What an optimal P, Q and G certificate looks like

Example 1: the radical cation of triacetylene, in 6-31G

C₆H₂⁺, the radical cation of triacetylene (SMILES C#CC#CC#C, with its heavy atoms numbered from the left). Its nuclei are fixed at these points, in Å:
C1 0 0 3.172
C2 0 0 1.947
C3 0 0 0.621
C4 0 0 −0.621
C5 0 0 −1.947
C6 0 0 −3.172
H7 0 0 4.23
H8 0 0 −4.23
We keep 25 electrons in 52 localized ROHF/6-31G orbitals of the doublet, and freeze 12 core electrons. Filled in Hartree–Fock: 1 = σ(C1–C2), 2 = πx(C1–C2), 3 = πy(C1–C2–C3), 4 = σ(C1–H7), 5 = σ(C2–C3), 6 = σ(C3–C4), 7 = πx(C3–C4), 8 = σ(C4–C5), 9 = πy(C4–C5–C6), 10 = σ(C5–C6), 11 = πx(C5–C6), 12 = σ(C6–H8). Half filled: 13 = py(C1) − py(C3) − py(C4) + py(C6). Empty: 14 = πy*(C1–C2), 15 = πx*(C1–C2), 16 = σ*(C1–C2), 17 = σ*(C1–H7), 18 = σ*(C2–C3), 19 = πx*(C3–C4), 20 = πy*(C3–C4), 21 = σ*(C3–C4), 22 = σ*(C4–C5), 23 = πy*(C5–C6), 24 = πx*(C5–C6), 25 = σ*(C5–C6), 26 = σ*(C6–H8). Outer (empty, and beyond the valence shells): 27–30 = s, px, py, pz on C1; 31–34 = s, px, py, pz on C2; 35–38 = s, px, py, pz on C3; 39–42 = s, px, py, pz on C4; 43–46 = s, px, py, pz on C5; 47–50 = s, px, py, pz on C6; 51 = s on H7; 52 = s on H8.

H is the Hamiltonian in these orbitals, defined by its integrals rounded to doubles, and E₀ is its lowest doublet energy, in this finite basis and not the continuum. Energies are in millihartree, measured from the Hartree–Fock energy, rounded to −227.78783 hartree. Hartree–Fock means the solution that our iterations reach, which need not be the lowest. Bounds are proved, rounding errors included, and other numbers are only computed. The bounds are rounded outwards, and the windows between them come from the printed numbers. A solve can stop short of its optimum, usually by under 0.1 millihartree, so two solves of the same program can differ slightly.

A lower bound L comes from a semidefinite program that writes H − L as a sum of squares, plus terms that vanish at this electron number and spin. The P, Q and G conditions supply the squares O†O in which O is a sum of terms a_p a_q (P), of terms a†_p a†_q (Q), or of terms a†_p a_q and a constant (G). We take the state with S_z = S.

An upper bound comes from a trial state, for which we try two or more choices of orbitals and starting point, suggested by a rough solve of a larger program that also has squares of cubic operators, and keep the most promising. Apart from the bound, we compute the state's second-order perturbation correction, from a random sample of its terms if there are too many to sum.

A selected-CI trial state of about 1 million determinants in localized orbitals gives E₀ ≤ −530.5, and second-order perturbation theory would lower its energy by 27.1. P, Q and G give E₀ ≥ −788.3, so the window between the bounds is 257.8 wide.

Each condition splits into blocks by the spin of O. Orbitals are numbered as above, with their spins. Every term of G has its Hartree–Fock mean subtracted. A block's weight is the sum of its squared coefficients, its rank counts its orthogonal squares that weigh over 1 millihartree, and its slack is the mean of its squares in the trial state. The slacks add up to the window, apart from rounding.
block | rank | weight | slack
same-spin P | 1113 | 48000 | 11.23
opposite-spin P | 1296 | 65000 | 31.16
same-spin Q | 17 | 110 | 0.70
opposite-spin Q | 51 | 2300 | 15.99
spin-conserving G | 704 | 77000 | 171.03
spin-flip G | 462 | 21000 | 27.61

Let Z be a block's Gram matrix, so that its squares sum to Σ Z_AB A†B over its terms A and B. A term's weight is Z_AA. Completing the square on A splits off Z_AA O†O, with O = Σ_B (Z_AB/Z_AA) B. The bound is tight only if O nearly annihilates the ground state. If Hartree–Fock dominates that state, O is built mostly of terms that annihilate Hartree–Fock, and uses the other terms X to cancel what correlation leaves. If X is nearly orthogonal to the rest of those, its best coefficient is about −Σ_B c_B ⟨X†B⟩/⟨X†X⟩, where the c_B are the coefficients of the terms that annihilate Hartree–Fock. Below, means are in the trial state, in thousandths.

Same-spin P. Here are some of its heaviest terms.
term | orbitals | weight
a51↓ a4↓ | outer s(H7) and σ(C1–H7) | 330
a51↑ a4↑ | outer s(H7) and σ(C1–H7) | 330
a25↓ a10↓ | σ*(C5–C6) and σ(C5–C6) | 270
a21↓ a6↓ | σ*(C3–C4) and σ(C3–C4) | 270
a30↓ a4↓ | outer pz(C1) and σ(C1–H7) | 230
a16↑ a1↑ | σ*(C1–C2) and σ(C1–C2) | 230
a18↓ a5↓ | σ*(C2–C3) and σ(C2–C3) | 230
a21↑ a6↑ | σ*(C3–C4) and σ(C3–C4) | 220

Complete the square on a51↓ a4↓. Its largest terms are these.
term B | orbitals | coefficient | ⟨B†B⟩
a51↓ a4↓ | outer s(H7) and σ(C1–H7) | 1.00 | 0.037
a27↓ a4↓ | outer s(C1) and σ(C1–H7) | −0.39 | 0.53
a17↓ a4↓ | σ*(C1–H7) and σ(C1–H7) | 0.36 | 1.1
a34↓ a4↓ | outer pz(C2) and σ(C1–H7) | 0.28 | 0.40
a30↓ a4↓ | outer pz(C1) and σ(C1–H7) | 0.20 | 0.23
a38↓ a4↓ | outer pz(C3) and σ(C1–H7) | 0.19 | 0.41
a16↓ a4↓ | σ*(C1–C2) and σ(C1–H7) | −0.13 | 7.4
a51↓ a17↓ | outer s(H7) and σ*(C1–H7) | −0.13 | 0.0011
With only the terms that annihilate Hartree–Fock, ⟨O†O⟩ would be 0.07. With all its terms it is 0.08.

Complete the square on a25↓ a10↓. Its largest terms are these.
term B | orbitals | coefficient | ⟨B†B⟩
a25↓ a10↓ | σ*(C5–C6) and σ(C5–C6) | 1.00 | 2.1
a43↓ a10↓ | outer s(C5) and σ(C5–C6) | −0.51 | 0.70
a47↓ a10↓ | outer s(C6) and σ(C5–C6) | 0.38 | 0.72
a24↓ a11↓ | πx*(C5–C6) and πx(C5–C6) | 0.22 | 5.9
a50↓ a10↓ | outer pz(C6) and σ(C5–C6) | 0.21 | 0.36
a25↓ a12↓ | σ*(C5–C6) and σ(C6–H8) | −0.20 | 7.4
a23↓ a9↓ | πy*(C5–C6) and πy(C4–C5–C6) | 0.19 | 4.1
With only the terms that annihilate Hartree–Fock, ⟨O†O⟩ would be 0.80. With all its terms it is 0.82.

Opposite-spin P. Here are some of its heaviest terms.
term | orbitals | weight
a52↑ a52↓ | outer s(H8) | 310
a50↑ a12↓ | outer pz(C6) and σ(C6–H8) | 290
a12↑ a50↓ | σ(C6–H8) and outer pz(C6) | 290
a12↑ a52↓ | σ(C6–H8) and outer s(H8) | 270
a52↑ a12↓ | outer s(H8) and σ(C6–H8) | 260
a12↑ a26↓ | σ(C6–H8) and σ*(C6–H8) | 220
a46↑ a46↓ | outer pz(C5) | 210
a52↑ a50↓ | outer s(H8) and outer pz(C6) | 190

Complete the square on a52↑ a52↓. The largest term of O that doesn't annihilate Hartree–Fock is X = a12↑ a12↓, for σ(C6–H8), with ⟨X†X⟩ = 984. The largest that do are these.
term B | orbitals | coefficient | ⟨B†B⟩ | ⟨X†B⟩
a52↑ a52↓ | outer s(H8) | 1.00 | 0.39 | −19
a26↑ a26↓ | σ*(C6–H8) | 0.37 | 5.6 | −73
a26↑ a50↓ | σ*(C6–H8) and outer pz(C6) | −0.26 | 0.043 | −5
a50↑ a50↓ | outer pz(C6) | 0.25 | 0.066 | −7
a50↑ a26↓ | outer pz(C6) and σ*(C6–H8) | −0.24 | 0.045 | −5
a50↑ a12↓ | outer pz(C6) and σ(C6–H8) | 0.22 | 0.38 | 2
These suggest −(−1.00·19 − 0.37·73 + 0.26·5 − 0.25·7 + 0.24·5 + 0.22·2)/984 = 0.046 for the coefficient of X, and the certificate has 0.062.
With only the terms that annihilate Hartree–Fock, ⟨O†O⟩ would be 2.3. With all its terms it is 0.33.

Complete the square on a12↑ a50↓. The largest term of O that doesn't annihilate Hartree–Fock is X = a12↑ a12↓, for σ(C6–H8), with ⟨X†X⟩ = 984. The largest that do are these.
term B | orbitals | coefficient | ⟨B†B⟩ | ⟨X†B⟩
a12↑ a50↓ | σ(C6–H8) and outer pz(C6) | 1.00 | 0.38 | 1
a12↑ a52↓ | σ(C6–H8) and outer s(H8) | −0.53 | 0.24 | 4
a12↑ a26↓ | σ(C6–H8) and σ*(C6–H8) | −0.43 | 2.5 | −13
a26↑ a12↓ | σ*(C6–H8) and σ(C6–H8) | −0.40 | 2.3 | −3
a52↑ a12↓ | outer s(H8) and σ(C6–H8) | −0.36 | 0.25 | 4
a26↑ a52↓ | σ*(C6–H8) and outer s(H8) | 0.30 | 0.080 | −8
a52↑ a26↓ | outer s(H8) and σ*(C6–H8) | 0.29 | 0.078 | −8
These suggest −(1.00·1 − 0.53·4 + 0.43·13 + 0.40·3 − 0.36·4 − 0.30·8 − 0.29·8)/984 = 0.000 for the coefficient of X, and the certificate has 0.022.
With only the terms that annihilate Hartree–Fock, ⟨O†O⟩ would be 0.63. With all its terms it is 0.23.

Opposite-spin Q. Here are some of its heaviest terms.
term | orbitals | weight
a†12↑ a†12↓ | σ(C6–H8) | 230
a†8↑ a†8↓ | σ(C4–C5) | 180
a†6↑ a†6↓ | σ(C3–C4) | 180
a†10↑ a†10↓ | σ(C5–C6) | 150
a†11↑ a†11↓ | πx(C5–C6) | 36
a†3↑ a†3↓ | πy(C1–C2–C3) | 31
a†7↑ a†7↓ | πx(C3–C4) | 27
a†4↑ a†1↓ | σ(C1–H7) and σ(C1–C2) | 27

Complete the square on a†12↑ a†12↓. The largest term of O that doesn't annihilate Hartree–Fock is X = a†26↑ a†26↓, for σ*(C6–H8), with ⟨X†X⟩ = 988. The largest that do are these.
term B | orbitals | coefficient | ⟨B†B⟩ | ⟨X†B⟩
a†12↑ a†12↓ | σ(C6–H8) | 1.00 | 7.8 | −73
a†12↑ a†10↓ | σ(C6–H8) and σ(C5–C6) | 0.24 | 0.58 | 1
a†10↑ a†12↓ | σ(C5–C6) and σ(C6–H8) | 0.23 | 0.49 | 2
a†10↑ a†10↓ | σ(C5–C6) | 0.16 | 2.6 | −3
a†26↑ a†12↓ | σ*(C6–H8) and σ(C6–H8) | −0.10 | 5.6 | 13
a†12↑ a†26↓ | σ(C6–H8) and σ*(C6–H8) | −0.09 | 5.5 | 3
These suggest −(−1.00·73 + 0.24·1 + 0.23·2 − 0.16·3 − 0.10·13 − 0.09·3)/988 = 0.075 for the coefficient of X, and the certificate has 0.092.
With only the terms that annihilate Hartree–Fock, ⟨O†O⟩ would be 10.9. With all its terms it is 6.8.

Spin-conserving G. Here are some of its heaviest terms.
term | orbitals | weight
a†6↓ a21↓ | σ*(C3–C4) → σ(C3–C4) | 480
a†1↓ a16↓ | σ*(C1–C2) → σ(C1–C2) | 480
a†5↓ a18↓ | σ*(C2–C3) → σ(C2–C3) | 450
a†6↑ a21↑ | σ*(C3–C4) → σ(C3–C4) | 440
a†10↑ a25↑ | σ*(C5–C6) → σ(C5–C6) | 440
a†8↑ a22↑ | σ*(C4–C5) → σ(C4–C5) | 430
a†4↓ a51↓ | outer s(H7) → σ(C1–H7) | 380
a†4↑ a51↑ | outer s(H7) → σ(C1–H7) | 360

Complete the square on a†6↓ a21↓. The largest term of O that doesn't annihilate Hartree–Fock is X = a†19↑ a7↑, for πx(C3–C4) → πx*(C3–C4), with ⟨X†X⟩ = 955. The largest that do are these.
term B | orbitals | coefficient | ⟨B†B⟩ | ⟨X†B⟩
a†6↓ a21↓ | σ*(C3–C4) → σ(C3–C4) | 1.00 | 6.3 | −39
a†6↑ a21↑ | σ*(C3–C4) → σ(C3–C4) | 0.72 | 5.7 | −21
a†6↓ a39↓ | outer s(C4) → σ(C3–C4) | 0.32 | 0.44 | 1
a†6↓ a35↓ | outer s(C3) → σ(C3–C4) | −0.32 | 0.44 | −1
a†7↓ a19↓ | πx*(C3–C4) → πx(C3–C4) | 0.27 | 27.9 | −118
a†7↑ a19↑ | πx*(C3–C4) → πx(C3–C4) | 0.24 | 25.2 | 0
a†6↑ a39↑ | outer s(C4) → σ(C3–C4) | 0.21 | 0.41 | 0
These suggest −(−1.00·39 − 0.72·21 + 0.32·1 + 0.32·1 − 0.27·118)/955 = 0.089 for the coefficient of X, and the certificate has 0.144.
With only the terms that annihilate Hartree–Fock, ⟨O†O⟩ would be 60.8. With all its terms it is 8.7.

Complete the square on a†4↑ a51↑. The largest term of O that doesn't annihilate Hartree–Fock is X = a†17↓ a4↓, for σ(C1–H7) → σ*(C1–H7), with ⟨X†X⟩ = 987. The largest that do are these.
term B | orbitals | coefficient | ⟨B†B⟩ | ⟨X†B⟩
a†4↑ a51↑ | outer s(H7) → σ(C1–H7) | 1.00 | 0.81 | −8
a†4↓ a51↓ | outer s(H7) → σ(C1–H7) | 0.42 | 0.81 | 0
a†4↓ a30↓ | outer pz(C1) → σ(C1–H7) | −0.32 | 0.31 | 0
a†4↑ a17↑ | σ*(C1–H7) → σ(C1–H7) | 0.25 | 7.4 | −73
a†4↑ a34↑ | outer pz(C2) → σ(C1–H7) | 0.24 | 0.045 | 0
a†4↑ a27↑ | outer s(C1) → σ(C1–H7) | −0.21 | 0.64 | 4
a†4↓ a4↓ | σ(C1–H7) | −0.19 | 12.2 | 13
These suggest −(−1.00·8 − 0.25·73 − 0.21·4 − 0.19·13)/987 = 0.030 for the coefficient of X, and the certificate has 0.033.
With only the terms that annihilate Hartree–Fock, ⟨O†O⟩ would be 2.3. With all its terms it is 0.83.

Spin-flip G. Here are some of its heaviest terms.
term | orbitals | weight
a†12↓ a50↑ | outer pz(C6) → σ(C6–H8) | 260
a†4↑ a30↓ | outer pz(C1) → σ(C1–H7) | 240
a†12↓ a52↑ | outer s(H8) → σ(C6–H8) | 210
a†12↑ a52↓ | outer s(H8) → σ(C6–H8) | 200
a†12↓ a26↑ | σ*(C6–H8) → σ(C6–H8) | 180
a†12↑ a26↓ | σ*(C6–H8) → σ(C6–H8) | 170
a†10↓ a25↑ | σ*(C5–C6) → σ(C5–C6) | 130
a†12↓ a47↑ | outer s(C6) → σ(C6–H8) | 120

Complete the square on a†12↓ a50↑. The largest term of O that doesn't annihilate Hartree–Fock is X = a†26↓ a12↑, for σ(C6–H8) → σ*(C6–H8), with ⟨X†X⟩ = 986. The largest that do are these.
term B | orbitals | coefficient | ⟨B†B⟩ | ⟨X†B⟩
a†12↓ a50↑ | outer pz(C6) → σ(C6–H8) | 1.00 | 0.16 | 5
a†12↓ a52↑ | outer s(H8) → σ(C6–H8) | −0.61 | 0.61 | 8
a†12↓ a26↑ | σ*(C6–H8) → σ(C6–H8) | −0.35 | 6.6 | 73
a†12↓ a43↑ | outer s(C5) → σ(C6–H8) | −0.25 | 0.035 | 2
a†12↓ a46↑ | outer pz(C5) → σ(C6–H8) | 0.17 | 0.019 | 0
a†52↓ a50↑ | outer pz(C6) → outer s(H8) | −0.13 | 0.51 | 0
a†26↓ a50↑ | outer pz(C6) → σ*(C6–H8) | −0.13 | 0.49 | 2
a†12↓ a25↑ | σ*(C5–C6) → σ(C6–H8) | −0.08 | 0.49 | −6
These suggest −(1.00·5 − 0.61·8 − 0.35·73 − 0.25·2 − 0.13·2 + 0.08·6)/986 = 0.026 for the coefficient of X, and the certificate has 0.028.
With only the terms that annihilate Hartree–Fock, ⟨O†O⟩ would be 1.4. With all its terms it is 0.26.

Complete the square on a†12↓ a47↑. The largest term of O that doesn't annihilate Hartree–Fock is X = a†26↓ a12↑, for σ(C6–H8) → σ*(C6–H8), with ⟨X†X⟩ = 986. The largest that do are these.
term B | orbitals | coefficient | ⟨B†B⟩ | ⟨X†B⟩
a†12↓ a47↑ | outer s(C6) → σ(C6–H8) | 1.00 | 0.35 | −4
a†12↓ a46↑ | outer pz(C5) → σ(C6–H8) | 0.42 | 0.019 | 0
a†12↓ a52↑ | outer s(H8) → σ(C6–H8) | −0.34 | 0.61 | 8
a†12↓ a42↑ | outer pz(C4) → σ(C6–H8) | 0.21 | 0.0036 | 0
a†12↓ a25↑ | σ*(C5–C6) → σ(C6–H8) | −0.19 | 0.49 | −6
a†26↓ a47↑ | outer s(C6) → σ*(C6–H8) | −0.15 | 1.1 | 1
These suggest −(−1.00·4 − 0.34·8 + 0.19·6 − 0.15·1)/986 = 0.006 for the coefficient of X, and the certificate has 0.016.
With only the terms that annihilate Hartree–Fock, ⟨O†O⟩ would be 0.52. With all its terms it is 0.41.

Example 2: the radical C₂HS (SMILES [CH]=C=S) with its C1–C2 bond stretched to 1.45 Å, in cc-pVDZ

The definitions and methods carry over from above, with every symbol now referring to this example.

The radical C₂HS (SMILES [CH]=C=S, with its heavy atoms numbered from the left), with its C1–C2 bond stretched from 1.22 to 1.45 Å. Its nuclei are fixed at these points, in Å:
C1 0 0 1.961
C2 0 0 0.511
S 0 0 −1.115
H 0 0 3.011
We keep 15 electrons in 44 localized ROHF/cc-pVDZ orbitals of the doublet, and freeze 14 core electrons. Filled in Hartree–Fock: 1 = σ(C1–C2), 2 = πx(C1–C2), 3 = σ(C1–H), 4 = σ(C2–S), 5 = πy(C2–S), 6 = s(S), 7 = px(S). Half filled: 8 = py(C1) − py(S). Empty: 9 = σ*(C1–C2), 10 = πx*(C1–C2), 11 = πy*(C1–C2–S), 12 = σ*(C1–H), 13 = σ*(C2–S). Outer (empty, and beyond the valence shells): 14–22 = s, px, py, pz, dxy, dyz, dz², dxz, dx²−y² on C1; 23–31 = s, px, py, pz, dxy, dyz, dz², dxz, dx²−y² on C2; 32–40 = s, px, py, pz, dxy, dyz, dz², dxz, dx²−y² on S; 41–44 = s, px, py, pz on H.

Energies are in millihartree, measured from the Hartree–Fock energy, rounded to −473.69216 hartree.

A selected-CI trial state of about 2 million determinants in localized orbitals gives E₀ ≤ −423.0, and second-order perturbation theory would lower its energy by 12.6. P, Q and G give E₀ ≥ −591.6, so the window between the bounds is 168.6 wide.

block | rank | weight | slack
same-spin P | 1083 | 73000 | 11.70
opposite-spin P | 1224 | 92000 | 34.04
same-spin Q | 4 | 17 | 0.15
opposite-spin Q | 19 | 940 | 6.49
spin-conserving G | 422 | 72000 | 96.53
spin-flip G | 310 | 19000 | 19.58

Same-spin P. Here are some of its heaviest terms.
term | orbitals | weight
a44↓ a3↓ | outer pz(H) and σ(C1–H) | 970
a44↑ a3↑ | outer pz(H) and σ(C1–H) | 860
a43↓ a3↓ | outer py(H) and σ(C1–H) | 590
a42↑ a3↑ | outer px(H) and σ(C1–H) | 520
a20↓ a1↓ | outer dz²(C1) and σ(C1–C2) | 430
a20↑ a1↑ | outer dz²(C1) and σ(C1–C2) | 390
a22↓ a18↓ | outer dx²−y²(C1) and outer dxy(C1) | 330
a44↑ a43↑ | outer pz(H) and outer py(H) | 320

Complete the square on a44↓ a3↓. Its largest terms are these.
term B | orbitals | coefficient | ⟨B†B⟩
a44↓ a3↓ | outer pz(H) and σ(C1–H) | 1.00 | 0.021
a44↓ a1↓ | outer pz(H) and σ(C1–C2) | −0.14 | 0.34
a20↓ a3↓ | outer dz²(C1) and σ(C1–H) | 0.14 | 0.64
a12↓ a3↓ | σ*(C1–H) and σ(C1–H) | 0.13 | 1.9
a41↓ a3↓ | outer s(H) and σ(C1–H) | 0.10 | 0.063
a14↓ a3↓ | outer s(C1) and σ(C1–H) | −0.09 | 0.58
With only the terms that annihilate Hartree–Fock, ⟨O†O⟩ would be 0.01. With all its terms it is 0.02.

Complete the square on a43↓ a3↓. Its largest terms are these.
term B | orbitals | coefficient | ⟨B†B⟩
a43↓ a3↓ | outer py(H) and σ(C1–H) | 1.00 | 0.045
a43↓ a12↓ | outer py(H) and σ*(C1–H) | −0.20 | 0.0074
a43↓ a1↓ | outer py(H) and σ(C1–C2) | −0.15 | 0.54
a44↓ a8↓ | outer pz(H) and py(C1) − py(S) | −0.13 | 0.025
a12↓ a8↓ | σ*(C1–H) and py(C1) − py(S) | −0.10 | 0.69
a43↓ a9↓ | outer py(H) and σ*(C1–C2) | −0.09 | 0.0079
With only the terms that annihilate Hartree–Fock, ⟨O†O⟩ would be 0.02. With all its terms it is 0.02.

Opposite-spin P. Here are some of its heaviest terms.
term | orbitals | weight
a44↑ a44↓ | outer pz(H) | 640
a44↑ a3↓ | outer pz(H) and σ(C1–H) | 610
a3↑ a44↓ | σ(C1–H) and outer pz(H) | 510
a42↑ a42↓ | outer px(H) | 510
a43↑ a43↓ | outer py(H) | 510
a43↑ a3↓ | outer py(H) and σ(C1–H) | 430
a42↑ a3↓ | outer px(H) and σ(C1–H) | 430
a3↑ a42↓ | σ(C1–H) and outer px(H) | 400

Complete the square on a44↑ a44↓. The largest term of O that doesn't annihilate Hartree–Fock is X = a3↑ a3↓, for σ(C1–H), with ⟨X†X⟩ = 974. The largest that do are these.
term B | orbitals | coefficient | ⟨B†B⟩ | ⟨X†B⟩
a44↑ a44↓ | outer pz(H) | 1.00 | 0.13 | −11
a12↑ a12↓ | σ*(C1–H) | 0.21 | 5.1 | −68
a12↑ a44↓ | σ*(C1–H) and outer pz(H) | −0.19 | 0.0079 | 0
a44↑ a12↓ | outer pz(H) and σ*(C1–H) | −0.18 | 0.0079 | 0
a12↑ a41↓ | σ*(C1–H) and outer s(H) | 0.15 | 0.088 | −8
a41↑ a12↓ | outer s(H) and σ*(C1–H) | 0.15 | 0.079 | −8
These suggest −(−1.00·11 − 0.21·68 − 0.15·8 − 0.15·8)/974 = 0.028 for the coefficient of X, and the certificate has 0.048.
With only the terms that annihilate Hartree–Fock, ⟨O†O⟩ would be 1.5. With all its terms it is 0.13.

Complete the square on a44↑ a3↓. The largest term of O that doesn't annihilate Hartree–Fock is X = a3↑ a3↓, for σ(C1–H), with ⟨X†X⟩ = 974. The largest that do are these.
term B | orbitals | coefficient | ⟨B†B⟩ | ⟨X†B⟩
a44↑ a3↓ | outer pz(H) and σ(C1–H) | 1.00 | 0.095 | 4
a3↑ a44↓ | σ(C1–H) and outer pz(H) | −0.52 | 0.084 | 3
a44↑ a12↓ | outer pz(H) and σ*(C1–H) | −0.21 | 0.0079 | 0
a44↑ a1↓ | outer pz(H) and σ(C1–C2) | −0.15 | 0.35 | 0
a3↑ a12↓ | σ(C1–H) and σ*(C1–H) | −0.13 | 4.1 | −22
a3↑ a41↓ | σ(C1–H) and outer s(H) | −0.13 | 0.39 | 3
a20↑ a3↓ | outer dz²(C1) and σ(C1–H) | 0.11 | 0.99 | −4
a12↑ a20↓ | σ*(C1–H) and outer dz²(C1) | −0.10 | 0.066 | −3
These suggest −(1.00·4 − 0.52·3 + 0.13·22 − 0.13·3 − 0.11·4 + 0.10·3)/974 = −0.005 for the coefficient of X, and the certificate has −0.015.
With only the terms that annihilate Hartree–Fock, ⟨O†O⟩ would be 0.19. With all its terms it is 0.04.

Opposite-spin Q. Here are some of its heaviest terms.
term | orbitals | weight
a†3↑ a†3↓ | σ(C1–H) | 160
a†4↑ a†4↓ | σ(C2–S) | 120
a†6↑ a†6↓ | s(S) | 85
a†1↑ a†1↓ | σ(C1–C2) | 69
a†7↑ a†7↓ | px(S) | 52
a†5↑ a†5↓ | πy(C2–S) | 42
a†4↑ a†5↓ | σ(C2–S) and πy(C2–S) | 24
a†6↑ a†7↓ | s(S) and px(S) | 24

Complete the square on a†3↑ a†3↓. The largest term of O that doesn't annihilate Hartree–Fock is X = a†12↑ a†12↓, for σ*(C1–H), with ⟨X†X⟩ = 985. The largest that do are these.
term B | orbitals | coefficient | ⟨B†B⟩ | ⟨X†B⟩
a†3↑ a†3↓ | σ(C1–H) | 1.00 | 10.2 | −68
a†8↑ a†8↓ | py(C1) − py(S) | 0.07 | 33.1 | −1
a†9↑ a†3↓ | σ*(C1–C2) and σ(C1–H) | −0.06 | 18.1 | 0
a†2↑ a†2↓ | πx(C1–C2) | 0.06 | 30.2 | −8
a†12↑ a†3↓ | σ*(C1–H) and σ(C1–H) | −0.06 | 12.5 | 22
a†1↑ a†1↓ | σ(C1–C2) | 0.05 | 6.7 | −6
These suggest −(−1.00·68 − 0.07·1 − 0.06·8 − 0.06·22 − 0.05·6)/985 = 0.071 for the coefficient of X, and the certificate has 0.092.
With only the terms that annihilate Hartree–Fock, ⟨O†O⟩ would be 11.6. With all its terms it is 4.2.

Spin-conserving G. Here are some of its heaviest terms.
term | orbitals | weight
a†3↓ a44↓ | outer pz(H) → σ(C1–H) | 1000
a†3↑ a44↑ | outer pz(H) → σ(C1–H) | 870
a†3↓ a43↓ | outer py(H) → σ(C1–H) | 620
a†3↑ a42↑ | outer px(H) → σ(C1–H) | 530
a†3↑ a43↑ | outer py(H) → σ(C1–H) | 530
a†1↓ a20↓ | outer dz²(C1) → σ(C1–C2) | 510
a†1↑ a20↑ | outer dz²(C1) → σ(C1–C2) | 460
a†3↓ a12↓ | σ*(C1–H) → σ(C1–H) | 360

Complete the square on a†3↓ a44↓. The largest term of O that doesn't annihilate Hartree–Fock is X = a†12↑ a3↑, for σ(C1–H) → σ*(C1–H), with ⟨X†X⟩ = 980. The largest that do are these.
term B | orbitals | coefficient | ⟨B†B⟩ | ⟨X†B⟩
a†3↓ a44↓ | outer pz(H) → σ(C1–H) | 1.00 | 0.33 | 0
a†3↑ a44↑ | outer pz(H) → σ(C1–H) | 0.49 | 0.34 | 0
a†3↓ a12↓ | σ*(C1–H) → σ(C1–H) | 0.14 | 7.9 | −68
a†1↓ a44↓ | outer pz(H) → σ(C1–C2) | −0.12 | 0.017 | −1
a†3↓ a41↓ | outer s(H) → σ(C1–H) | 0.11 | 0.85 | −8
a†3↑ a41↑ | outer s(H) → σ(C1–H) | 0.10 | 0.80 | 0
a†3↓ a20↓ | outer dz²(C1) → σ(C1–H) | 0.10 | 0.47 | −3
a†3↑ a12↑ | σ*(C1–H) → σ(C1–H) | 0.10 | 7.1 | 0
These suggest −(−0.14·68 + 0.12·1 − 0.11·8 − 0.10·3)/980 = 0.011 for the coefficient of X, and the certificate has 0.017.
With only the terms that annihilate Hartree–Fock, ⟨O†O⟩ would be 1.2. With all its terms it is 0.16.

Complete the square on a†3↓ a43↓. The largest term of O that doesn't annihilate Hartree–Fock is X = a†43↑ a3↑, for σ(C1–H) → outer py(H), with ⟨X†X⟩ = 983. The largest that do are these.
term B | orbitals | coefficient | ⟨B†B⟩ | ⟨X†B⟩
a†3↓ a43↓ | outer py(H) → σ(C1–H) | 1.00 | 0.54 | −17
a†3↑ a43↑ | outer py(H) → σ(C1–H) | 0.42 | 0.68 | 0
a†12↓ a43↓ | outer py(H) → σ*(C1–H) | −0.15 | 0.57 | 0
a†12↑ a43↑ | outer py(H) → σ*(C1–H) | −0.14 | 0.81 | 0
a†1↓ a43↓ | outer py(H) → σ(C1–C2) | −0.13 | 0.044 | 2
These suggest −(−1.00·17 − 0.13·2)/983 = 0.018 for the coefficient of X, and the certificate has 0.025.
With only the terms that annihilate Hartree–Fock, ⟨O†O⟩ would be 1.2. With all its terms it is 0.22.

Spin-flip G. Here are some of its heaviest terms.
term | orbitals | weight
a†3↓ a44↑ | outer pz(H) → σ(C1–H) | 440
a†3↑ a44↓ | outer pz(H) → σ(C1–H) | 350
a†3↓ a43↑ | outer py(H) → σ(C1–H) | 310
a†3↓ a42↑ | outer px(H) → σ(C1–H) | 300
a†3↑ a42↓ | outer px(H) → σ(C1–H) | 270
a†3↑ a43↓ | outer py(H) → σ(C1–H) | 270
a†1↓ a20↑ | outer dz²(C1) → σ(C1–C2) | 190
a†1↑ a20↓ | outer dz²(C1) → σ(C1–C2) | 170

Complete the square on a†3↓ a44↑. The largest term of O that doesn't annihilate Hartree–Fock is X = a†44↓ a3↑, for σ(C1–H) → outer pz(H), with ⟨X†X⟩ = 983. The largest that do are these.
term B | orbitals | coefficient | ⟨B†B⟩ | ⟨X†B⟩
a†3↓ a44↑ | outer pz(H) → σ(C1–H) | 1.00 | 0.27 | 11
a†1↓ a44↑ | outer pz(H) → σ(C1–C2) | −0.17 | 0.016 | −1
a†3↓ a20↑ | outer dz²(C1) → σ(C1–H) | 0.12 | 0.37 | −5
a†1↓ a20↑ | outer dz²(C1) → σ(C1–C2) | −0.10 | 0.30 | 0
a†3↓ a12↑ | σ*(C1–H) → σ(C1–H) | 0.08 | 6.7 | 0
a†12↓ a20↑ | outer dz²(C1) → σ*(C1–H) | −0.07 | 1.3 | 0
a†3↓ a17↑ | outer pz(C1) → σ(C1–H) | 0.07 | 0.31 | 4
These suggest −(1.00·11 + 0.17·1 − 0.12·5 + 0.07·4)/983 = −0.011 for the coefficient of X, and the certificate has −0.013.
With only the terms that annihilate Hartree–Fock, ⟨O†O⟩ would be 0.32. With all its terms it is 0.04.

Complete the square on a†3↑ a42↓. The largest term of O that doesn't annihilate Hartree–Fock is X = a†42↑ a3↓, for σ(C1–H) → outer px(H), with ⟨X†X⟩ = 981. The largest that do are these.
term B | orbitals | coefficient | ⟨B†B⟩ | ⟨X†B⟩
a†3↑ a42↓ | outer px(H) → σ(C1–H) | 1.00 | 0.57 | 17
a†1↑ a42↓ | outer px(H) → σ(C1–C2) | −0.14 | 0.022 | −2
a†9↑ a42↓ | outer px(H) → σ*(C1–C2) | −0.09 | 0.73 | 0
a†2↑ a17↓ | outer pz(C1) → πx(C1–C2) | 0.08 | 0.14 | 0
a†3↑ a21↓ | outer dxz(C1) → σ(C1–H) | −0.07 | 0.49 | 9
a†2↑ a20↓ | outer dz²(C1) → πx(C1–C2) | 0.07 | 0.22 | 2
a†1↑ a21↓ | outer dxz(C1) → σ(C1–C2) | 0.06 | 0.30 | −1
a†2↑ a44↓ | outer pz(H) → πx(C1–C2) | −0.06 | 0.036 | −2
These suggest −(1.00·17 + 0.14·2 − 0.07·9 + 0.07·2 − 0.06·1 + 0.06·2)/981 = −0.017 for the coefficient of X, and the certificate has −0.021.
With only the terms that annihilate Hartree–Fock, ⟨O†O⟩ would be 0.54. With all its terms it is 0.10.